Is there a gap in a dipole-conserving chain of thin-torus type?

Each site of an infinite chain has the states |0⟩, |1⟩, and H = Σhᵢ, where hᵢ acts on 4 consecutive sites as P₁ + (1/4)P₂, with orthogonal projectors on
P₁: 2|0110⟩ − |1001⟩
P₂: the span of |0000⟩, |0001⟩, |0111⟩, |1000⟩, |1110⟩, |1111⟩
Bound Δ, the infimum of the positive spectrum over all finite defects and domain walls between zero-energy states.

All bounds are rounded outwards (lower ones down, upper ones up).

The moves conserve the count N(1). Up to period 3, the repeating pattern on which no term acts is 01.

Upper bounds. H maps a finite defect in such patterns only to other shapes and positions of it, and any positive level among these is at least Δ (z is the Bloch phase per step, tried at ±1). A search of hundreds of defects for low levels gave these examples:
- …0101 11011000 0101… and …0101 11100100 0101… form a closed class, which stays in place. On it 20H = [[41,−8], [−8,29]]. Here the lowest level is 5/4.
- …0101 1 1010… cannot move. On it H = 1/2.
- …0101 10 0101… only hops, in steps of 2. On it 5H = 5 − 2z − 2z⁻¹. At z = 1 this is 1/5.
- …1010 0101010 0101… reaches more than 1000 shapes. Keeping 3, 10, 40, 200, 1000 of them, always adding the narrowest neighbour (widths up to 9, 11, 13, 19, 29), and minimizing ⟨H²⟩/⟨H⟩, which ignores zero modes, gives Δ ≤ 0.703, 0.490, 0.253, 0.0237, 0.0153.

On 5 sites, h₁+h₂ splits the strings on which it acts into connected classes:
00000 (and 7 more with this spectrum): 1/2
00010 (and 7 more with this spectrum): 1/4
00110 01001 (and 3 more with this spectrum): [[4,−2], [−2,1]]/5, eigenvalues 0, 1

On 7 sites, h₁+h₂+h₃+h₄ has these lowest classes:
0000100 (and 25 more with this spectrum): 1/2
0000110 0001001 (and 1 more with this spectrum): [[26,−8], [−8,9]]/20, characteristic polynomial 40x² − 70x + 17, eigenvalues (35 − √545)/40, (35 + √545)/40
0001010 (and 7 more with this spectrum): 1/4
0001100 0010010 (and 3 more with this spectrum): [[21,−8], [−8,4]]/20, characteristic polynomial 20x² − 25x + 1, eigenvalues (25 − √545)/40, (25 + √545)/40
0011011 0100111 (and 3 more with this spectrum): [[16,−8], [−8,9]]/20, characteristic polynomial 20x² − 25x + 4, eigenvalues (25 − √305)/40, (25 + √305)/40
0110001 1000110 1001001: [[13,0,−4], [0,13,−4], [−4,−4,4]]/10, characteristic polynomial (10x − 13)(10x² − 17x + 2), eigenvalues (17 − √209)/20, 13/10, (17 + √209)/20
0110110 0111001 1001110: [[16,−4,−4], [−4,7,0], [−4,0,7]]/10, characteristic polynomial (10x − 7)(10x² − 23x + 8), eigenvalues (23 − √209)/20, 7/10, (23 + √209)/20
0110111 1001111 (and 1 more with this spectrum): [[21,−8], [−8,14]]/20, characteristic polynomial 40x² − 70x + 23, eigenvalues (35 − √305)/40, (35 + √305)/40

Lower bounds. Let εₘ be the least nonzero level of m consecutive terms with open ends. Terms more than 3 apart commute, so their products are ≥ 0, and ‖h‖ ≤ 1. Squaring the block and adding its translates, as Knabe did, then gives Δ ≥ (mεₘ − 3²)/(m − 3), which no length below makes positive. A semidefinite program also looks for a γ for which H² − γH splits into positive m-term pieces and positive distant products, so Δ ≥ γ.
m | largest matrix | εₘ ≥ | in the class of | unknowns in the program | γ | seconds
4 | 3 | 0.0413 | 0001100 | 56 | fails (≈ −0.39) | 0.08
5 | 6 | 0.00892 | 00011010 | 138 | fails (≈ −0.18) | 0.1
6 | 6 | 0.00892 | 000110100 | 329 | fails (≈ −0.11) | 0.3
7 | 10 | 0.00212 | 0001101010 | 770 | fails (≈ −0.060) | 0.8
8 | 10 | 0.00212 | 00011010100 | 1776 | fails (≈ −0.030) | 3
9 | 20 | 0.000521 | 000110101010 | 4098 | fails (≈ −0.017) | 18

So Δ ≤ 0.0153, and none of these lower bounds is positive.